A sum of squares for eight Majorana fermions with five couplings

The γᵢ are Hermitian, with γᵢγⱼ + γⱼγᵢ = 2δᵢⱼ, and act on 16 states, of both fermion parities. A string is a Hermitian product such as iγ₁γ₂, and squares to 1. Enclose the lowest eigenvalue E₀ of
  (a) H = −2iγ₁γ₂ − iγ₄γ₅ + 3iγ₄γ₈ + 2γ₁γ₃γ₇γ₈ + 2γ₃γ₆γ₇γ₈
  (b) H = iγ₁γ₂ + 4iγ₄γ₅ − 4iγ₄γ₈ − 4γ₁γ₃γ₇γ₈ − 3γ₃γ₆γ₇γ₈
  (c) H = −3iγ₁γ₂ − 3iγ₄γ₅ − iγ₄γ₈ + 3γ₁γ₃γ₇γ₈ − γ₃γ₆γ₇γ₈

Bounds are rounded outwards (lower ones down, upper ones up). Unless stated otherwise, percentages come from the rounded numbers as printed.

(a) Giving each term its own lowest eigenvalue, E₀ ≥ −10. The aim is to write the energy as a constant plus squares A†A, whose means cannot be negative. Take
  A₁ = 6 + 4γ₁γ₃γ₇γ₈ + 6γ₃γ₆γ₇γ₈ − 5γ₅γ₈ − 3iγ₂γ₃γ₇γ₈
    A₁†A₁ = 122 + 48γ₁γ₃γ₇γ₈ + 72γ₃γ₆γ₇γ₈ − 40γ₁γ₃γ₅γ₇ − 24iγ₁γ₂ + 60γ₃γ₅γ₆γ₇ − 36iγ₂γ₆
  A₂ = 6γ₁ + γ₆ − 6iγ₂ + 2γ₃γ₇γ₈
    A₂†A₂ = 77 − 72iγ₁γ₂ + 24γ₁γ₃γ₇γ₈ + 12iγ₂γ₆ − 4γ₃γ₆γ₇γ₈
  A₃ = 2γ₅ − 6γ₈ + 6iγ₄ + 2γ₁γ₃γ₇ + 3γ₃γ₆γ₇
    A₃†A₃ = 89 − 24iγ₄γ₅ + 8γ₁γ₃γ₅γ₇ − 12γ₃γ₅γ₆γ₇ + 72iγ₄γ₈ + 24γ₁γ₃γ₇γ₈ + 36γ₃γ₆γ₇γ₈
Let W = A₁†A₁ + 3A₂†A₂ + 5A₃†A₃, and compare it with the energy term by term:
operator | coefficient in W | in 120H
iγ₁γ₂ | −24 + 3·(−72) = −240 | −240
iγ₄γ₅ | 5·(−24) = −120 | −120
iγ₄γ₈ | 5·72 = 360 | 360
γ₁γ₃γ₇γ₈ | 48 + 3·24 + 5·24 = 240 | 240
γ₃γ₆γ₇γ₈ | 72 + 3·(−4) + 5·36 = 240 | 240
γ₁γ₃γ₅γ₇ | −40 + 5·8 = 0 | 0
γ₃γ₅γ₆γ₇ | 60 + 5·(−12) = 0 | 0
iγ₂γ₆ | −36 + 3·12 = 0 | 0
1 | 122 + 3·77 + 5·89 = 798 | 0
So 120H = W − 798. As ⟨W⟩ ≥ 0, E₀ ≥ −6.65.

For an upper bound, start from the uniform mixture with iγ₁γ₂ = iγ₄γ₅ = 1, γ₃γ₆γ₇γ₈ = −1. With c = cos θ and s = sin θ, U = exp(iθG/2) has U†PU = cP + i·sPG if P anticommutes with G. Apply U in turn for
  G = iγ₅γ₈, c₁ = 21/29, s₁ = −20/29
  G = γ₂γ₃γ₇γ₈, c₂ = 12/13, s₂ = −5/13
Only products of the fixed strings have nonzero means in the starting state, so ⟨iγ₁γ₂⟩ = c₂ = 12/13, ⟨iγ₄γ₅⟩ = c₁ = 21/29, ⟨iγ₄γ₈⟩ = s₁c₂ = −240/377, ⟨γ₁γ₃γ₇γ₈⟩ = s₂ = −5/13, ⟨γ₃γ₆γ₇γ₈⟩ = −c₁c₂ = −252/377. This gives ⟨H⟩ = −2·(12/13) − 21/29 + 3·(−240/377) + 2·(−5/13) + 2·(−252/377) = −191/29 ≤ −6.5862.

Hence −6.65 ≤ E₀ ≤ −6.5862, a gap of 0.97% of the trial energy's depth below the spectrum's mean (at 0). Numerically (uncertified) E₀ ≈ −6.6044, so the lower bound has 71% of the slack. Of the unrounded lower bound's slack in the ground state, in shares rounded to add up, the squares in turn hold 37%, 19%, 44%.

(b) Term by term, E₀ ≥ −16. Take
  A₁ = 4 − 6γ₁γ₃γ₇γ₈ − 3γ₁γ₆ + 2iγ₁γ₃γ₄γ₇ − iγ₂γ₃γ₇γ₈
    A₁†A₁ = 66 − 48γ₁γ₃γ₇γ₈ − 36γ₃γ₆γ₇γ₈ − 24iγ₄γ₈ + 12iγ₁γ₂ − 6iγ₁γ₂γ₃γ₆γ₇γ₈ + 4γ₁γ₂γ₄γ₈
  A₂ = 4iγ₄γ₅ + 8iγ₄γ₈ − 9γ₅γ₈
    A₂†A₂ = 161 − 72iγ₄γ₈ + 144iγ₄γ₅
  A₃ = 3iγ₁γ₂ + 2iγ₄γ₈ + 3γ₃γ₆γ₇γ₈
    A₃² = 22 − 12γ₁γ₂γ₄γ₈ + 18iγ₁γ₂γ₃γ₆γ₇γ₈
Let W = 3A₁†A₁ + A₂†A₂ + A₃²:
operator | in W | in 36H
iγ₁γ₂ | 3·12 = 36 | 36
iγ₄γ₅ | 144 | 144
iγ₄γ₈ | 3·(−24) − 72 = −144 | −144
γ₁γ₃γ₇γ₈ | 3·(−48) = −144 | −144
γ₃γ₆γ₇γ₈ | 3·(−36) = −108 | −108
iγ₁γ₂γ₃γ₆γ₇γ₈ | 3·(−6) + 18 = 0 | 0
γ₁γ₂γ₄γ₈ | 3·4 − 12 = 0 | 0
1 | 3·66 + 161 + 22 = 381 | 0
So 36H = W − 381. Thus E₀ ≥ −127/12 ≥ −10.5834.

For an upper bound, start from the uniform mixture with iγ₁γ₂ = iγ₄γ₅ = −1, γ₃γ₆γ₇γ₈ = 1. Apply U in turn for
  G = iγ₁γ₆, c₁ = 21/29, s₁ = 20/29
  G = iγ₅γ₈, c₂ = 12/13, s₂ = −5/13
Then ⟨iγ₁γ₂⟩ = −c₁ = −21/29, ⟨iγ₄γ₅⟩ = −c₂ = −12/13, ⟨iγ₄γ₈⟩ = −s₂ = 5/13, ⟨γ₁γ₃γ₇γ₈⟩ = s₁c₂ = 240/377, ⟨γ₃γ₆γ₇γ₈⟩ = c₁c₂ = 252/377. This gives ⟨H⟩ = −21/29 + 4·(−12/13) − 4·(5/13) − 4·(240/377) − 3·(252/377) = −3961/377 ≤ −10.5066.

Hence −10.5834 ≤ E₀ ≤ −10.5066, a gap of 0.73% of the trial energy's depth below the spectrum's mean (at 0). Numerically E₀ ≈ −10.5199, so the lower bound has 83% of the slack. The squares hold 14%, 18%, 68%.

(c) Term by term, E₀ ≥ −11. Take
  A₁ = 3 + 5γ₁γ₃γ₇γ₈ − 4iγ₂γ₃γ₇γ₈
    A₁†A₁ = 50 + 30γ₁γ₃γ₇γ₈ − 40iγ₁γ₂
  A₂ = 5 − 2iγ₄γ₈ + 3γ₁γ₃γ₇γ₈ − 4γ₃γ₆γ₇γ₈
    A₂² = 54 − 20iγ₄γ₈ + 30γ₁γ₃γ₇γ₈ − 40γ₃γ₆γ₇γ₈
  A₃ = 6γ₅ + γ₈ + 6iγ₄
    A₃†A₃ = 73 − 72iγ₄γ₅ − 12iγ₄γ₈
Let W = 9A₁†A₁ + 3A₂² + 5A₃†A₃:
operator | in W | in 120H
iγ₁γ₂ | 9·(−40) = −360 | −360
iγ₄γ₅ | 5·(−72) = −360 | −360
iγ₄γ₈ | 3·(−20) + 5·(−12) = −120 | −120
γ₁γ₃γ₇γ₈ | 9·30 + 3·30 = 360 | 360
γ₃γ₆γ₇γ₈ | 3·(−40) = −120 | −120
1 | 9·50 + 3·54 + 5·73 = 977 | 0
So 120H = W − 977. Thus E₀ ≥ −977/120 ≥ −8.1417.

For an upper bound, start from the uniform mixture with iγ₁γ₂ = iγ₄γ₅ = γ₃γ₆γ₇γ₈ = 1. Apply U in turn for
  G = iγ₁γ₆, c₁ = 4/5, s₁ = −3/5
  G = iγ₅γ₈, c₂ = 40/41, s₂ = 9/41
Then ⟨iγ₁γ₂⟩ = c₁ = 4/5, ⟨iγ₄γ₅⟩ = c₂ = 40/41, ⟨iγ₄γ₈⟩ = s₂ = 9/41, ⟨γ₁γ₃γ₇γ₈⟩ = s₁c₂ = −24/41, ⟨γ₃γ₆γ₇γ₈⟩ = c₁c₂ = 32/41. This gives ⟨H⟩ = −3·(4/5) − 3·(40/41) − 9/41 + 3·(−24/41) − 32/41 = −1657/205 ≤ −8.0829.

Hence −8.1417 ≤ E₀ ≤ −8.0829, a gap of 0.73% of the trial energy's depth below the spectrum's mean (at 0). Numerically E₀ ≈ −8.0990, so the lower bound has 73% of the slack. The squares hold 19%, 62%, 19%.